A sum of squares for two coupled anharmonic coordinates

(a) A particle in two dimensions has H = −∇² + V with V = x⁴/2 + 2y⁴ + x²/4 + xy/2 + 4y² (ħ²/2m = 1). E₀ is its lowest energy. Enclose E₀ between a sum of squares and a Gaussian.
(b) As in (a), with V = x⁴/2 + 2y⁴ + 4x² + xy/2 + 4y².
(c) As in (a), with V = x⁴/2 + 2y⁴ + 9x² + xy/2 + 4y².

Bounds are rounded outwards (lower ones down, upper ones up). Gaps and percentages come from the rounded numbers as printed.

(a) For any real vector field W, H = ΣAᵢ†Aᵢ + U with Aᵢ = ∂ᵢ + Wᵢ and U = V + div W − |W|². So E₀ ≥ min U.

W = (x, y) has div W = 2 and |W|² = x² + y², so
  U = x⁴/2 + 2y⁴ − 3x²/4 + xy/2 + 3y² + 2
    = (1/2)(x² − y² − 3/4)² + (3/2)(y² + 1/12)² + (xy + 1/4)² + 2y² + 79/48
and E₀ ≥ 79/48 > 1.645.

W = (3x/4, 9y/4) has div W = 3 and |W|² = 9x²/16 + 81y²/16, so
  U = x⁴/2 + 2y⁴ − 5x²/16 + xy/2 − 17y²/16 + 3
    = (1/2)(x² − y²/2 − 5/16)² + (15/8)(y² − 13/40)² + (1/2)(xy + 1/2)² + 841/320
and E₀ ≥ 841/320 > 2.628.

W = (5x/6 + y/12, x/12 + 13y/6) has div W = 3 and |W|² = 101x²/144 + xy/2 + 677y²/144, so
  U = x⁴/2 + 2y⁴ − 65x²/144 − 101y²/144 + 3
    = (1/2)(x² − y²/6 − 65/144)² + (143/72)(y² − 61/312)² + x²y²/6 + 31699/11232
and E₀ ≥ 31699/11232 > 2.822.

Upper bound. Let ψ² be Gaussian with covariance C = [[α, κ], [κ, β]] and mean 0, so that its kinetic energy is tr C⁻¹/4. Here ⟨V⟩ = 3α²/2 + 6β² + α/4 + κ/2 + 4β. With α = 2/5, β = 1/5 and κ = 0, E₀ ≤ (5/8 + 5/4) + (6/25 + 6/25 + 1/10 + 4/5) = 651/200 = 3.255.

So 2.822 ≤ E₀ ≤ 3.255, a gap of 13% of the zero-point energy. Numerically (uncertified) E₀ ≈ 3.2325. On the same scale the lower bounds 1.645, 2.628 and 2.822 miss it by 49%, 19% and 13%, and the upper by 0.70%.

(b) W = (2x, 2y) has div W = 4 and |W|² = 4x² + 4y², so
  U = x⁴/2 + 2y⁴ + xy/2 + 4
    = (1/2)(x² − y²)² + 3y⁴/2 + (xy + 1/4)² + 63/16
and E₀ ≥ 63/16 > 3.937.

W = (2x, 9y/4) has div W = 17/4 and |W|² = 4x² + 81y²/16, so
  U = x⁴/2 + 2y⁴ + xy/2 − 17y²/16 + 17/4
    = (1/2)(x² − y²)² + (3/2)(y² − 17/48)² + (xy + 1/4)² + 6143/1536
and E₀ ≥ 6143/1536 > 3.999.

Upper bound. Here ⟨V⟩ = 3α²/2 + 6β² + 4α + κ/2 + 4β. With α = 1/4, β = 3/16 and κ = −1/200, E₀ ≤ (1875/1874 + 1250/937) + (3/32 + 27/128 + 1 − 1/400 + 3/4) < 4.387.

So 3.999 ≤ E₀ ≤ 4.387, a gap of 8.9% of the zero-point energy. Numerically (uncertified) E₀ ≈ 4.3680. On the same scale the lower bounds 3.937 and 3.999 miss it by 9.9% and 8.4%, and the upper by 0.43%.

(c) W = (5x/2, 5y/2) has div W = 5 and |W|² = 25x²/4 + 25y²/4, so
  U = x⁴/2 + 2y⁴ + 11x²/4 + xy/2 − 9y²/4 + 5
    = (1/2)(x² − y² + 3/4)² + (3/2)(y² − 1/2)² + (xy + 1/4)² + 2x² + 137/32
and E₀ ≥ 137/32 > 4.281.

W = (3x, 9y/4) has div W = 21/4 and |W|² = 9x² + 81y²/16, so
  U = x⁴/2 + 2y⁴ + xy/2 − 17y²/16 + 21/4
    = (1/2)(x² − y²)² + (3/2)(y² − 17/48)² + (xy + 1/4)² + 7679/1536
and E₀ ≥ 7679/1536 > 4.999.

W = (3x + y/20, x/20 + 11y/5) has div W = 26/5 and |W|² = 3601x²/400 + 13xy/25 + 1937y²/400, so
  U = x⁴/2 + 2y⁴ − x²/400 − xy/50 − 337y²/400 + 26/5
    = (1/2)(x² − y²/2 − 1/400)² + (15/8)(y² − 9/40)² + (1/2)(xy − 1/50)² + 40839/8000
and E₀ ≥ 40839/8000 > 5.104.

Upper bound. Here ⟨V⟩ = 3α²/2 + 6β² + 9α + κ/2 + 4β. With α = 3/20, β = 1/5 and κ = 0, E₀ ≤ (5/3 + 5/4) + (27/800 + 6/25 + 27/20 + 4/5) = 12817/2400 < 5.341.

So 5.104 ≤ E₀ ≤ 5.341, a gap of 4.5% of the zero-point energy. Numerically (uncertified) E₀ ≈ 5.3235. On the same scale the lower bounds 4.281, 4.999 and 5.104 miss it by 20%, 6.1% and 4.1%, and the upper by 0.33%.